Ising model on the triangles-in-kagome lattice, with J₁, J₁′, W and h

The infinite triangles-in-kagome lattice has sites (2,0), (0,2), (2,2) of type A and (−1,−1), (2,−1), (1,1), (2,1), (−1,2), (1,2) of type B, repeated with periods (4,0) and (0,4), with metric R² = x² + xy + y². Each site has a spin σ = ±1, and H = Σ J σᵢσⱼ + Σ W σᵢσⱼσₖ − Σ h σᵢ, counting each pair once, with couplings labelled by symmetry class. W acts on every image of the equilateral triangle (2,0), (1,1), (2,1) (2/3 per site).

class | R² | example | pairs per site
1 | 1 | (2,0) to (1,1), A–B | 4/3
1′ | 1 | (1,1) to (2,1), B–B | 2/3

Bound the ground-state energy per site, E₀, for (J₁, J₁′, W, h) = (3, 3, −1, 2), (5, 1, −2, 1) and (20, 21, −4, 50).

With spatial averages M = ⟨σ⟩, C = ⟨σᵢσⱼ⟩ and T = ⟨σᵢσⱼσₖ⟩, the energy per site is E = (4/3)J₁C₁ + (2/3)J₁′C₁′ + (2/3)WT − (1/3)hM_A − (2/3)hM_B. An inequality that holds in every state of a small cluster can be averaged over all the cluster's symmetry images. That makes it a linear constraint on these moments in any configuration, periodic or not. Below, a, b, c, … are the values on a cluster's sites, in order, and brackets give the classes of their pairs. Each step adds a constraint that the last optimum violates, and minimizes E again. The steps were picked from a wider search, with the final certificate known.

For (3, 3, −1, 2), E = −(2/3)M_A − (4/3)M_B + 4C₁ + 2C₁′ − (2/3)T. Term by term, E ≥ −26/3 at the moments (M_A, M_B, C₁, C₁′, T) = (1, 1, −1, −1, 1).
On the pair a (2,0), b (1,1) [types AB; in class 1], L₁ = ⟨(1−a)(1−b)⟩ = 1 − M_A − M_B + C₁ ≥ 0. It was −2 at the last optimum; now linear programming gives E ≥ −22/3 at (−1, 1, −1, −1, 1).
On (1,1), (2,1) [types BB; in class 1′], L₂ = ⟨(1−a)(1−b)⟩ = 1 − 2M_B + C₁′ ≥ 0. It was −2; now E ≥ −20/3 at (0, 0, −1, −1, 1).
On the equilateral triangle a (2,0), b (1,1), c (2,1) [types ABB; ab, ac in class 1; bc in 1′], ⟨(a+b+c)²⟩ = 3 + 4C₁ + 2C₁′ ≥ 1, as the sum is odd, so L₃ = 1 + 2C₁ + C₁′ ≥ 0. It was −2; now E ≥ −10/3 at (1, 0, 0, −1, 1).
On (2,0), (1,1), (2,1) [types ABB; ab, ac in 1; bc in 1′; abc in T], L₄ = ⟨(1−a)(1−b)(1−c)⟩ = 1 − M_A − 2M_B + 2C₁ + C₁′ − T ≥ 0. It was −2; now E ≥ −2 at (1, 0, 0, −1, −1).
The certificate is E + 2 = (4/3)L₃ + (2/3)L₄, in which no term is negative. From above, a search of periodic cells suggests σ = −1 on type A and σ = +1 on type B. Per cell 12 of 12 and 0 of 6 pairs are antiparallel, and the moments are (−1, 1, −1, 1, −1), so E₀ = −2.
Relative to the ordering energy (a uniformly random configuration’s energy minus this one’s), 2, the gap went 333%, 267%, 233%, 67%, 0, and dropping one constraint reopens it to 133% (L₃) or 67% (L₄). In this structure (1,1) and (2,3) and their periodic copies can each change at no cost, and no two share a term, so the residual entropy is at least (2/9) ln 2 per site.

For (5, 1, −2, 1), E = −(1/3)M_A − (2/3)M_B + (20/3)C₁ + (2/3)C₁′ − (4/3)T. With L₁ to L₄, E ≥ −7 at (1, −1, −1, 1, 1).
The certificate is E + 7 = (1/3)L₃ + (1/3)L₄ + (16/3)(1 + C₁) + (1 − T). Take σ = +1 on type A and σ = −1 on type B. Per cell 12 of 12 and 0 of 6 pairs are antiparallel, which matches the optimum, so E₀ = −7.
Relative to the ordering energy, 7, dropping one constraint reopens the gap to 9.5% (L₃) or 9.5% (L₄). For general couplings the multipliers are (2J₁′ − h)/3 on L₃, h/3 on L₄, 0 on (1 + M_B), (4J₁ − 4J₁′)/3 on (1 + C₁) and (−2W − h)/3 on (1 − T). Varying h alone, the proof holds for 0 ≤ h ≤ 2.

For (20, 21, −4, 50), E = −(50/3)M_A − (100/3)M_B + (80/3)C₁ + 14C₁′ − (8/3)T. With L₁ to L₄, E ≥ −28 at (1, 0, 0, −1, −1).
On (1,1), (2,1), (1,2) [types BBB; all pairs in class 1′], (a+b+c)² ≥ 1 gives L₅ = 1 + 3C₁′ ≥ 0. It was −2; now E ≥ −248/9 at (1/3, 1/3, −1/3, −1/3, −1).
The certificate is E + 248/9 = (20/3)L₁ + (10/3)L₂ + 10L₄ + (2/9)L₅ + (22/3)(1 + T). Take σ = −1 only where x − y ≡ 0 mod 4 (9-site cell). Per cell 8 of 12 and 4 of 6 pairs are antiparallel, which matches the optimum, so E₀ = −248/9.
Relative to the ordering energy, 248/9, the gap went 1.6%, 0, and dropping one constraint reopens it to 21% (L₁), 16% (L₂), 19% (L₄) or 1.6% (L₅). As M_B = 1/3 − (1/2)L₂ + (1/6)L₅, any configuration within ε of E₀ has 1/3 − (3/20)ε ≤ M_B ≤ 1/3 + (3/4)ε.

The searches whose results were kept took 0.4 s.